Casimir bounds for Mn₇Ni₆ as a sawtooth chain of 6 triangles

Sites 1, 2, 5, 7, 9, 12, 13 are Mn²⁺ (s = 5/2); sites 3, 4, 6, 8, 10, 11 are Ni²⁺ (s = 1). H = Σ J Sᵢ·Sⱼ over 18 bonds (model values, cm⁻¹):
J = −8 on 3–4, 10–11
J = 6 on 5–7, 7–9
J = 4 on 1–3, 2–3, 3–5, 4–5, 5–6, 6–7, 7–8, 8–9, 9–10, 9–11, 11–12, 11–13
J = 2 on 1–2, 12–13
Bound E₀, the lowest of its 2.0×10⁸ energies, by splitting H into solvable pieces.

Bounds are rounded outwards (lower ones down, upper ones up). Gaps, the slack and its shares come from the printed numbers.

If H is a sum of pieces, E₀ is at least the sum of their lowest eigenvalues. S(A) sums the spins on the sites A, so S(A)² = Σ s(s+1) + 2Σ Sᵢ·Sⱼ. Two such spins of sizes a and b, coupled to c (written a ⊗ b → c), have S(A)·S(B) = [c(c+1) − a(a+1) − b(b+1)]/2. Images are under the 8 symmetries generated by (12 13), (1 2) and (1 12)(2 13)(3 11)(4 10)(5 9)(6 8).

Minimizing each bond, E₀ ≥ −2×2×(5/2)×(5/2 + 1) − 12×4×1×(5/2 + 1) − 2×8×1×1 − 2×6×(5/2)×(5/2 + 1) = −324. That would need S₇·S(5,6,8,9) = −2×8.75 − 2×3.5 = −24.5, below its minimum −20.

A star is a site with some of its neighbours. A linear program shares the couplings among stars:
  S₅·S(3,4,6,7) ≥ −(5/2)×(11/2 + 1) = −16.25; likewise S₉·S(7,8,10,11)
  3 S₇·S(5,6,8,9) ≥ −3×(5/2)×(7 + 1) = −60
  3 S₃·S(1,2,5) ≥ −3×1×(15/2 + 1) = −25.5; likewise S₁₁·S(9,12,13)
  2 S₅·S(4,6,7) ≥ −2×(5/2)×(9/2 + 1) = −27.5; likewise S₉·S(7,8,10)
  S₁·S(2,3) ≥ −(5/2)×(7/2 + 1) = −11.25; likewise S₂·S(1,3), S₁₂·S(11,13) and S₁₃·S(11,12)
  S₆·S(5,7) ≥ −1×(5 + 1) = −6; likewise S₈·S(7,9)
  −8 S₃·S₄ ≥ −8×1×1 = −8; likewise S₁₀·S₁₁
  S₄·S₅ ≥ −1×(5/2 + 1) = −3.5; likewise S₉·S₁₀
Pairs in several pieces get their full J: 2×1 = 2 on 1–2; 3 + 1 = 4 on 1–3, 3–5, 6–7; 2 + 2×1 = 4 on 4–5, 5–6; 3 + 2 + 1 = 6 on 5–7 (and pairs equivalent by symmetry). So E₀ ≥ −2×16.25 − 60 − 2×25.5 − 2×27.5 − 4×11.25 − 2×6 − 2×8 − 2×3.5 = −278.5. No weights do better: ⟨Sᵢ·Sⱼ⟩ = −8.25 on 1–2, 12–13; −3 on 1–3, 2–3, 11–12, 11–13; 1 on 3–4, 10–11; −2.5 on 3–5, 9–11; −3.5 on 4–5, 9–10; −3.125 on 5–6, 8–9; −7.125 on 5–7, 7–9; −2.875 on 6–7, 7–8 obeys all such inequalities at this energy. But it makes S(1,2,3)² = 19.5 + 2×(−8.25 − 2×3) = −9, below its minimum 0.

Adding triangles:
  2 S₃·S(1,2,5) ≥ −2×1×(15/2 + 1) = −17; likewise S₁₁·S(9,12,13)
  2 S₅·S(3,4,7) ≥ −2×(5/2)×(9/2 + 1) = −27.5; likewise S₉·S(7,10,11)
  S(1,2,3)² ≥ 0; likewise S(11,12,13)²
  2 S(5,6,7)² ≥ 0; likewise S(7,8,9)²
  −8 S₃·S₄ ≥ −8×1×1 = −8; likewise S₁₀·S₁₁
  2 S₄·S₅ ≥ −2×1×(5/2 + 1) = −7; likewise S₉·S₁₀
Pairs in several pieces get their full J: 2×2 = 4 on 1–3, 3–5, 4–5; 4 + 2 = 6 on 5–7 (and pairs equivalent by symmetry). Subtract the squares' s(s+1) terms, 6×2 + 12×8.75 = 117. So E₀ ≥ −2×17 − 2×27.5 − 2×8 − 2×7 − 117 = −236.

S(A)², S(B)² and S(A)·S(B) commute, so mixed pieces are solvable too, bonded or not:
  (18/7) S₃·S(1,2,5) + (2/7) S(1,2,5)² is least at 1 ⊗ 9/2 → 7/2: (18/7)×(−11/2) + (2/7)×(99/4) = −99/14 [2 images]
  −(4/7) S₅·S(1,2,3) + (5/7) S(1,2,3)² is least at 5/2 ⊗ 1 → 7/2: −(4/7)×(5/2) + (5/7)×2 = 0 [2 images]
  2 S₅·S(3,4,7) ≥ −2×(5/2)×(9/2 + 1) = −55/2; likewise S₉·S(7,10,11)
  2 S(5,6,7)² ≥ 0; likewise S(7,8,9)²
  −8 S₃·S₄ ≥ −8×1×1 = −8; likewise S₁₀·S₁₁
  2 S₄·S₅ ≥ −2×1×(5/2 + 1) = −7; likewise S₉·S₁₀
Pairs in several pieces get their full J: 10/7 + 4/7 = 2 on 1–2; 18/7 + 10/7 = 4 on 1–3; 4/7 − 4/7 = 0 on 1–5; 18/7 + 2 − 4/7 = 4 on 3–5; 2×2 = 4 on 4–5; 4 + 2 = 6 on 5–7 (and pairs equivalent by symmetry). Subtract the squares' s(s+1) terms, (38/7)×2 + (88/7)×(35/4) = 846/7. So E₀ ≥ −2×99/14 − 2×55/2 − 2×8 − 2×7 − 846/7 = −220.

Any state's mean energy bounds E₀ from above. A collinear state with 2, 5, 9, 12 down frustrates 1–3, 6–7, 7–8, 11–13 and gives −2×37.5 − 2×12.5 − 8×10 − 2×8 + 4×10 = −156. In a coupled state Sᵢ acts as gᵢS(A) (projection theorem), with g = 1 at first. Joining A to B adds the energy K times the product S(A)·S(B), where K = Σ J gᵢgⱼ over the bonds between them:
  Align S(3,4,6,7) to 11/2: g = 2/11 for s = 1 and 5/11 for s = 5/2, inner bonds −8×1 + 4×2.5 = 2.
  Align S(10,11) to 2: g = 1/2, inner bonds −8×1 = −8.
  S₁₂ with S₁₃, 5/2 ⊗ 5/2 → 2: product (6 − 8.75 − 8.75)/2 = −5.75, K = 2, energy −11.5; g scales by 1/2 and 1/2.
  S(3,4,6,7) with S₅, 11/2 ⊗ 5/2 → 3: product (12 − 35.75 − 8.75)/2 = −16.25, K = 3×4×(2/11) + 6×(5/11) = 54/11, energy −1755/22; g scales by (35.75 − 16.25)/12 = 13/8 and −5/8.
  S₁ with S₂, 5/2 ⊗ 5/2 → 1: product (2 − 8.75 − 8.75)/2 = −7.75, K = 2, energy −15.5; g scales by 1/2 and 1/2.
  S(3…7) with S₈, 3 ⊗ 1 → 3: product (12 − 12 − 2)/2 = −1, K = 4×(65/88) = 65/22, energy −65/22; g scales by (12 − 1)/12 = 11/12 and 1/12.
  S(3…8) with S(10,11), 3 ⊗ 2 → 5: product (30 − 12 − 6)/2 = 6, K = 0, energy 0; g scales by (12 + 6)/30 = 3/5 and 2/5.
  S(3…8,10,11) with S₉, 5 ⊗ 5/2 → 5/2: product (8.75 − 30 − 8.75)/2 = −15, K = 6×(13/32) + 4×(1/20) + 2×4×(1/5) = 4.2375, energy −63.5625; g scales by (30 − 15)/8.75 = 12/7 and −5/7.
  S(1,2) with S(12,13), 1 ⊗ 2 → 3: product (12 − 2 − 6)/2 = 2, K = 0, energy 0; g scales by (2 + 2)/12 = 1/3 and 2/3.
  S(1,2,12,13) with S(3…11), 3 ⊗ 5/2 → 1/2: product (0.75 − 12 − 8.75)/2 = −10, K = 2×4×(1/6)×(39/140) + 2×4×(1/3)×(12/35) = 9/7, energy −90/7.
So E₀ ≤ 2 − 8 − 11.5 − 1755/22 − 15.5 − 65/22 − 63.5625 − 90/7 < −192.14, with S = 1/2.

method | certified E₀ | relative gap to −198.39
18 bonds | ≥ −324.00 | 63%
+ 63 stars | ≥ −278.50 | 40%
+ 6 triangles | ≥ −236.00 | 19%
12 pieces as above | ≥ −220.00 | 11%
best mixed pieces found on pairs, ≤ 6 connected sites, stars or bicliques (0.4 s) | ≥ −215.13 | 8.4%
SDP, ⟨O†O⟩ ≥ 0 for O linear in the spins (31 moments, <0.1 s) | ≥ −260.27 | 31%
SDP, O quadratic (934 moments, 1 s) | ≥ −200.45 | 1.0%
collinear | ≤ −156.00 | 21%
coupled | ≤ −192.14 | 3.2%
matrix-product state (80 multiplets kept, S = 5/2, 6 s) | ≤ −198.39 | 0

Uncertified ⟨Sᵢ·Sⱼ⟩, averaged over images, in the matrix-product state (coupled state in brackets): −5.75 (−6.75) on 1–2, −1.27 (−0.80) on 1–3, 0.98 (1.00) on 3–4, −2.77 (−2.98) on 3–5, −3.06 (−2.98) on 4–5, −0.92 (−1.85) on 5–6, −6.89 (−6.74) on 5–7, −0.35 (0.88) on 6–7. The last split's slack, −198.39 + 220 = 21.61, divides among its pieces by how far their means in that state (from unrounded correlations) exceed their minima:
piece | mean | minimum | share with images
2 S(5,6,7)² | 6.36 | 0 | 59%
2 S₅·S(3,4,7) | −25.43 | −27.5 | 19%
−(4/7) S₅·S(1,2,3) + (5/7) S(1,2,3)² | 1.1 | 0 | 10%
2 S₄·S₅ | −6.11 | −7 | 8%
(18/7) S₃·S(1,2,5) + (2/7) S(1,2,5)² | −6.84 | −99/14 | 2%
−8 S₃·S₄ | −7.85 | −8 | 1%
Rounding makes the shares total 99%.